The saturation field of the ionic Hubbard model on the square lattice of staggered dimers

Spin-½ electrons move on an infinite two-dimensional lattice with sites A and B in each cell. Each cell's bonds, with the far end's cell offset in brackets, are of three types:
  α (dimers): A–B, with t = 1
  β (between dimers): B–A(1,0), B–A(0,1), with t = 0.5
  γ (between dimers): B–A(1,1), with t = 0.5
Each site has four bonds.

  H = −Σ_bonds t T_ij + Σ_sites [U d_i + ε n_i],

with T_ij = Σ_σ (c†_iσ c_jσ + h.c.), n_i = n_i↑ + n_i↓ and d_i = n_i↑ n_i↓. Here U = 8; ε = 3 on A; ε = −3 on B. There is n = 1 electron per site. A field adds −ω times the total Sᶻ. What is the least ω = ω_c at which the state with all spins up is a ground state?

Bounds are rounded outwards (lower ones down, upper ones up), and Lanczos's values of Δ up; a tiny safety margin can shift even round values. Percentages come from the printed bounds.

A lower bound on ω_c. The polarized state cannot hop, and is an eigenstate of H with energy 0 per site. If one flipped spin changes H by Δ, a dilute gas of them wins for ω < −Δ. Apply S⁻_A − S⁻_B, summed over the cells R with phase exp(ik·R) at k = (0, 0). Lanczos's recursion from this state has the diagonal elements 0, 8, 8, 8, 8 and squared couplings 7, 298/7, 1203/1043, ≈47.381. Numbers marked ≈ are rounded from exact fractions, which the later steps use. Two vectors give Δ = 4 − √(16 + 7) ≤ −0.7958, and further ones −1.4258, −1.4379 and −1.4520.
A larger basis has every configuration, up to translation, that H reaches in a few steps from a flip within one site. With 122 of them, the lowest Δ is about −1.453 at k = (0, 0), −1.307 at (0, π/2), −1.071 at (0, π), −1.156 at (2π/3, −2π/3), −1.029 at (2π/3, 2π/3), −1.060 at (π, π/2) and −1.049 at (π, π). At k = (0, 0) the proved bounds are:
steps | configurations | ω_c is at least
1 | 10 | 1.2920
2 | 26 | 1.4296
3 | 50 | 1.4496
4 | 82 | 1.4522
6 | 170 | 1.4527
Going on to 626 configurations adds nothing at this precision.
The flip can also fall apart. A hole at k = (0, 0) changes H by at most −3.9051, and a distant down electron at k = (0, 0) by at most 4.0949, which together prove nothing.

An upper bound. Spread the terms of one cell of H − ωSᶻ − μ Σ n_i over equivalent places in a cluster operator h, or in several (I, II, …). The whole is then a positive sum of symmetric copies of these, so if all spins up is lowest in each, it is an exact ground state. The table has the least ω for which this was proved, with each type of term's total shared equally and with the shares optimized. In equal sharing, each of several clusters counts once for every symmetric copy that it has per cell. Sites are named by position, so B10 is site B of cell (1,0).
row | sites | bonds | equal weights | optimized | excess over 1.4527 | seconds
(a) | A00 B00; B00 A11; B00 A01 | 1α; 1γ; 1β | 5.750 | 3.154 | 117% | 0.2
(b) | A00 B00 A01; A00 B00 A11 | 1α 1β; 1α 1γ | 2.571 | 2.401 | 65% | 0.2
(c) | B00 A01 B01 A11 | 1α 2β 1γ | 2.737 | 2.289 | 58% | 0.2
(d) | A00 B00 A01 A11 | 1α 1β 1γ | 2.261 | 2.051 | 41% | 0.2
(e) | A00 B00 A01 B01 A11 | 2α 2β 1γ | 2.207 | 1.965 | 35% | 0.4
(f) | A00 B00 A01 A10 A11 | 1α 2β 1γ | 2.282 | 1.814 | 25% | 0.3
(g) | B00 A01 B01 A10 B10 A11 | 2α 4β 1γ | 2.212 | 2.125 | 46% | 0.9
(h) | A00 B00 A01 B01 A10 A11 | 2α 3β 1γ | 2.212 | 1.774 | 22% | 1
(i) | A00 B00 A01 B01 A10 B10 A11 | 3α 4β 1γ | 2.639 | 1.749 | 20% | 3

Row (a), with sites numbered from 1 as listed, has bonds α 12 in I, γ 12 in II and β 12 in III. At ω = 3.16 and μ = 5.318, take
  h on I = −T_12 + 3.547 d_1 + 2.853 d_2 − 0.882 n_1 − 2.934 n_2 − 1.263 Sᶻ_1 − 1.263 Sᶻ_2.
  h on II = −0.5 T_12 + 1.478 d_2 + 1.722 d_1 − 0.443 n_2 − 1.765 n_1 − 0.632 Sᶻ_2 − 0.632 Sᶻ_1.
  h on III = −T_12 + 2.975 d_2 + 3.425 d_1 − 0.993 n_2 − 3.619 n_1 − 1.265 Sᶻ_2 − 1.265 Sᶻ_1.
All spins up has −5.079, −2.84 and −5.877. With Sᶻ lower by ½, 1, 3/2, … the lowest levels exceed that by about 0.22, 0.002, 1.49, 2.53 on I; 0.08, 0.001, 0.71, 1.26 on II; 0.05, 0.003, 1.31, 2.53 on III. So ω_c ≤ 3.16. The table's 3.154 has a separate certificate, not shown, with less rounded coefficients.

Row (b) has bonds α 12, β 23 in I and α 12, γ 23 in II. At ω = 2.41 and μ = 2.747, take
  h on I = −0.667 T_12 − T_23 + 2.204 d_1 + 3.129 d_3 + 5.333 d_2 + 0.092 n_1 + 0.077 n_3 − 3.831 n_2 − 0.56 Sᶻ_1 − 1.047 Sᶻ_3 − 1.607 Sᶻ_2.
  h on II = −0.333 T_12 − 0.5 T_23 + 1.102 d_1 + 1.565 d_3 + 2.667 d_2 + 0.046 n_1 + 0.038 n_3 − 1.916 n_2 − 0.28 Sᶻ_1 − 0.523 Sᶻ_3 − 0.803 Sᶻ_2.
All spins up has −5.269 and −2.635. The levels exceed that by about 0.002, 0.004, 0.006, 0.59, 2.29, 3.21 on I; 0.001, 0.002, 0.003, 0.29, 1.15, 1.61 on II. So ω_c ≤ 2.41. The table's 2.401 has a separate certificate.

Row (f) has bonds α 12, β 23 24, γ 25. At ω = 1.82 and μ = 3.075, take
  h = −T_12 − (T_23 + T_24)/2 − 0.5 T_25 + 3.173 d_1 + 3.218(d_3 + d_4)/2 + 1.609 d_5 + 8 d_2 − 0.024 n_1 − 0.034(n_3 + n_4)/2 − 0.017 n_5 − 6.075 n_2 − 0.877 Sᶻ_1 − 0.629(Sᶻ_3 + Sᶻ_4)/2 − 0.314 Sᶻ_5 − 1.82 Sᶻ_2.
All spins up has −7.97. The levels exceed that by about 0.02, 0.003, 0.004, 0.07, 0.24, 0.40, 0.56, 0.92, 2.99, 3.64. So ω_c ≤ 1.82. The table's 1.814 has a separate certificate.

Row (h) has bonds α 12 34, β 23 25 46, γ 26. At ω = 1.78 and μ = 3.095, take
  h = −0.823 T_12 − 0.177 T_34 − 0.508 T_23 − 0.452 T_25 − 0.04 T_46 − 0.5 T_26 + 2.38 d_1 + 2.498 d_3 + 1.398 d_5 + 1.724 d_6 + 7.738 d_2 + 0.262 d_4 + 0.056 n_1 − 0.148 n_3 − 0.003 n_5 − 5.928 n_2 − 0.167 n_4 − 0.699 Sᶻ_1 − 0.446 Sᶻ_3 − 0.293 Sᶻ_5 − 0.342 Sᶻ_6 − 1.591 Sᶻ_2 − 0.189 Sᶻ_4.
All spins up has −7.97. The levels exceed that by about 0.003, 0.002, 0.003, 0.08, 0.10, 0.18, 0.36, 0.64, 0.83, 1.20, 2.99, 3.56. So ω_c ≤ 1.78. The table's 1.774 has a separate certificate.

Row (i) is best, and equal weights reach only 2.207. Result: 1.4527 ≤ ω_c ≤ 1.749. So no larger complex can lie more than 0.2963 per flip below the best of the trial states. The upper bound comes from row (i), by a separate certificate that is not shown.